The Neumann gap of a polyomino of 16 squares

· · · · · A · ·
· B C D E F G H
I J K L M N · ·
O · P · · · · ·

With ∂ψ/∂n = 0 on the boundary of these 16 unit squares, the continuum −∇² has λ₁ = 0. Bound λ₂. Does the Payne–Weinberger bound for convex regions survive?

Bounds are rounded outwards (lower ones down, upper ones up). Widths come from the printed bounds.

Let m be the mean of ψ on a square. Over adjacent pairs, Σ(m − m′)² ≤ ∫|∇ψ|², and the variance within the squares is at most ∫|∇ψ|²/π². Adding the variances between and within them gives 1/λ₂ ≤ 1/a + 1/π², where a is the gap of the squares' graph Laplacian.

Dropping BJ, CK, EM and FN leaves a tree. Join every pair of squares by its path. By Cauchy–Schwarz, 16/a is at most the largest total length of the paths through one link.

link | smaller side | sizes | each side's summed distances to it | total length
DL | ABCDEFGH | 8, 8 | 16, 15 | 8×8 + 8×16 + 8×15 = 312
DE | AEFGH | 5, 11 | 8, 26 | 5×11 + 11×8 + 5×26 = 273
KL | IJKOP | 5, 11 | 7, 27 | 5×11 + 11×7 + 5×27 = 267
EF | AFGH | 4, 12 | 4, 37 | 4×12 + 12×4 + 4×37 = 244
JK | IJO | 3, 13 | 3, 39 | 3×13 + 13×3 + 3×39 = 195
IJ | IO | 2, 14 | 1, 52 | 2×14 + 14×1 + 2×52 = 146
FG | GH | 2, 14 | 1, 50 | 2×14 + 14×1 + 2×50 = 142
CD | BC | 2, 14 | 1, 36 | 2×14 + 14×1 + 2×36 = 114
LM | MN | 2, 14 | 1, 36 | 2×14 + 14×1 + 2×36 = 114
IO | O | 1, 15 | 0, 66 | 15 + 66 = 81
GH | H | 1, 15 | 0, 64 | 15 + 64 = 79
AF | A | 1, 15 | 0, 52 | 15 + 52 = 67
BC | B | 1, 15 | 0, 50 | 15 + 50 = 65
MN | N | 1, 15 | 0, 50 | 15 + 50 = 65
KP | P | 1, 15 | 0, 44 | 15 + 44 = 59

So a ≥ 2/39 and λ₂ ≥ 0.0510. The full Laplacian has the diagonal (1, 2, 3, 3, 3, 4, 2, 1, 2, 3, 4, 3, 3, 2, 1, 1). With 0.144 taken off it, the pivots are 0.856, 1.86, 2.32, 2.42, 2.44, 2.28, 1.42, 0.150, 1.86, 1.63, 2.31, 1.58, 1.09, −2.22, 0.071, 0.0051. Only N's is negative, so a > 0.144 and λ₂ ≥ 0.141. From above, try a bilinear ψ with these corner values:

  ·   ·   ·   ·   ·  17  16   ·   ·
  · −14 −11  −5   3  13  17  22  24
−20 −16 −12  −5   3  10  16  22  24
−21 −19 −12  −7   2  10  12   ·   ·
−21 −22 −10 −11   ·   ·   ·   ·   ·

Summed from A to P, ∫|∇ψ|² = (52 + 88 + 256 + 384 + 456 + 178 + 184 + 24 + 82 + 204 + 226 + 448 + 340 + 136 + 24 + 66)/6 = 1574/3, ∫ψ² = (8950 + 6364 + 2578 + 228 + 2118 + 7144 + 13432 + 19056 + 13036 + 7932 + 3028 + 334 + 1576 + 5248 + 15510 + 3624)/36 = 55079/18 and ∫ψ = −1/4. Without its mean, ψ gives λ₂ ≤ 0.172. On triangles of diameter h, Crouzeix–Raviart elements with Liu's correction, and conforming linear ones, give these lower and upper bounds:

h | edges | lower | upper | width/upper | time
1 | 109 | 0.149 | 0.173 | 14% | 10 ms
1/2 | 410 | 0.1563 | 0.1652 | 5.4% | 20 ms
1/4 | 1588 | 0.1589 | 0.1625 | 2.2% | 50 ms
1/8 | 6248 | 0.1600 | 0.1614 | 0.87% | 0.3 s (also bounding λ₃ to λ₆)

The farthest corners are 8 apart across and 3 in height. For a convex region, Payne and Weinberger would give λ₂ ≥ π²/73 = 0.135. Here it happens to hold, since λ₂ ≥ 0.1600.